An exciton in an anisotropic sheet

The reduced masses along x and y are 1 and 3. In effective atomic units H = ½p_x² + (1/6)p_y² − 1/r. Enclose E, the lowest level with odd parity under x → −x and odd parity under y → −y, in the 2D continuum.

Bounds are rounded outwards (lower ones down, upper ones up). Gaps and percentages come from the printed numbers.

Lowering every inverse mass to 1/3 leaves a Coulomb level with n = 5/2, so E ≥ −1/(2·(1/3)·2.5²) ≥ −0.2400. The kinetic energy contains (1/6)(p_x² + p_y²) and (1/3)p_x². Each can take part of the charge, as a Coulomb problem in 2 and 1 dimensions with n ≥ 5/2 and 1. Shares in the ratio 25/12 : 2/3 give E ≥ −1/5.5 ≥ −0.1819. From above, the trial function r² e^(−λr) with n, abs(m) = 5/2, 2 has ⟨H⟩ = (1/3)λ² − 0.4λ, and λ = 0.6 gives E ≤ −0.12.

To prove E ≥ ε, show that H − ε has no negative eigenvalue. For a share t of the kinetic energy, write H − ε = [t(p² + λ²)/2 − 1/r] + W. The bracket is diagonal in the Sturmians, which are Coulomb functions with the common exponent λ and ⟨1/r⟩ = 1. Its entries are tλn − 1, with n = radial nodes + |m| + ½, so only the first few are negative. W is a sum of squares ‖Xψ‖². Projecting each Xψ on a few Sturmians can only lower it, and leaves a finite matrix (Bazley–Fox).

Take t = 0.33, λ = 0.91 and ε = −0.1367, so that W = 0.335p_x² + (1/600)p_y² + 0.0000635. Drop the last term, which is positive. Let c₁ to c₆ be ψ's coefficients on (n, abs(m)) = (5/2, 2), (7/2, 2), (9/2, 2), (9/2, 4), (11/2, 2), (11/2, 4). The bracket is nonnegative on all others, and on these it gives
  −0.24925c₁² + 0.05105c₂² + 0.35135c₃² + 0.35135c₄² + 0.65165c₅² + 0.65165c₆².
Projected on n ≤ 9/2, the term in p_x² adds
  0.3743(c₁ + (49√5/275)c₂ − (9√15/275)c₃ − 0.6707c₄ − (3√35/275)c₅ − 0.2236c₆)²
  + 0.4074(c₂ + (4√3/21)c₃ + (√21/147)c₄ − (3√7/49)c₅ − (6√21/49)c₆)²
  + 0.3049(c₃ + (√7/28)c₄ + (√21/7)c₅ + (3√7/28)c₆)²
  + 0.1715(c₄ + (1/3)c₆)²
  + 0.1524(c₅)²
  + 0.1524(c₆)².
The term in p_y² adds
  0.001862(c₁ + (49√5/275)c₂ − (9√15/275)c₃ + 0.6707c₄ − (3√35/275)c₅ + 0.2236c₆)²
  + 0.002027(c₂ + (4√3/21)c₃ − (√21/147)c₄ − (3√7/49)c₅ + (6√21/49)c₆)²
  + 0.001517(c₃ − (√7/28)c₄ + (√21/7)c₅ − (3√7/28)c₆)²
  + 8.531e-4(c₄ + (1/3)c₆)²
  + 7.583e-4(c₅)²
  + 7.583e-4(c₆)².
The sum has the diagonal 0.127, 0.520, 0.708, 0.696, 0.948, 0.996. Eliminating c₆ down to c₁ gives the pivots 0.996, 0.939, 0.682, 0.669, 0.417, 0.0044. With no negative pivots, E ≥ −0.1367.

Now every square is projected on n ≤ N + 1 and abs(m) ≤ max abs(m) + 1. The upper bound is Rayleigh–Ritz's on n ≤ N, with its own λ, and both are checked in interval arithmetic.
N | max abs(m) | functions | λ | t | lower | upper | gap/binding | seconds, given λ
5/2 | 2 | 1 | 0.9 | 0.33 | −0.1365 | −0.120 | 0.13 | 0.06
7/2 | 3 | 2 | 0.85 | 0.33 | −0.1356 | −0.120 | 0.12 | 0.07
9/2 | 4 | 4 | 0.9 | 0.32 | −0.13146 | −0.1297 | 0.013 | 0.06
13/2 | 6 | 9 | 1 | 0.26 | −0.130997 | −0.13081 | 0.0014 | 0.07
17/2 | 8 | 16 | 1.2 | 0.18 | −0.130934 | −0.130910 | 1.8e-4 | 0.07
23/2 | 11 | 30 | 1.2 | 0.18 | −0.1309235 | −0.1309200 | 2.7e-5 | 0.07
31/2 | 12 | 54 | 1.5 | 0.11 | −0.13092188 | −0.130921674 | 1.6e-6 | 0.08
43/2 | 14 | 98 | 1.5 | 0.11 | −0.130921759 | −0.130921745 | 1.1e-7 | 0.1
The binding energy obeys 0.130921745 ≤ −E ≤ 0.130921759, and relative gaps use its lower end. The earlier lower bounds fall short of the best upper one by 83% (heaviest mass), 39% (split charge) and 4.4% (the worked projection).

At N = 23/2 and ε = −0.1309235, W = 0.41p_x² + (23/300)p_y² + 0.0013235. Without the term in p_x², the bound is −0.33; without p_y², the bound is −0.165.

Keeping only the lowest angular momenta, at N = 23/2 and the same λ, with t searched afresh:
max abs(m) | its weight in ψ at N = 43/2 (uncertified) | lower | upper
2 | 0.9218 | −0.1400 | −0.119
4 | 0.0736 | −0.13156 | −0.1299
6 | 0.0043 | −0.130962 | −0.130848
8 | 2.3e-4 | −0.1309255 | −0.1309159

The best Ritz function's moments (uncertified), with the first trial's in brackets, are ⟨1/r⟩ ≈ 0.262 (0.240), ⟨x²⟩ ≈ 16.9 (14.6), ⟨y²⟩ ≈ 8.21 (14.6), ⟨p_x²⟩ ≈ 0.158 (0.180) and ⟨p_y²⟩ ≈ 0.312 (0.180).

Varying the mass along y:
mass along y | binding at least | at most
0.9 | 0.07585 | 0.07586
2.1 | 0.11295 | 0.11297
3 | 0.13092 | 0.13093
4.2 | 0.14890 | 0.14891

The sector's lowest level of H + gp_y² is concave in g, and its slope is the mean ⟨p_y²⟩. So the chords between lower bounds at ±g and E ≤ −0.130921745 enclose that mean.
g | lower at g | lower at −g | mean ≥ | ≤
0.05 | −0.117586306 | −0.150008302 | 0.26 | 0.39
0.005 | −0.129387316 | −0.132511028 | 0.306 | 0.318
0.0005 | −0.130765903 | −0.131078162 | 0.3116 | 0.3129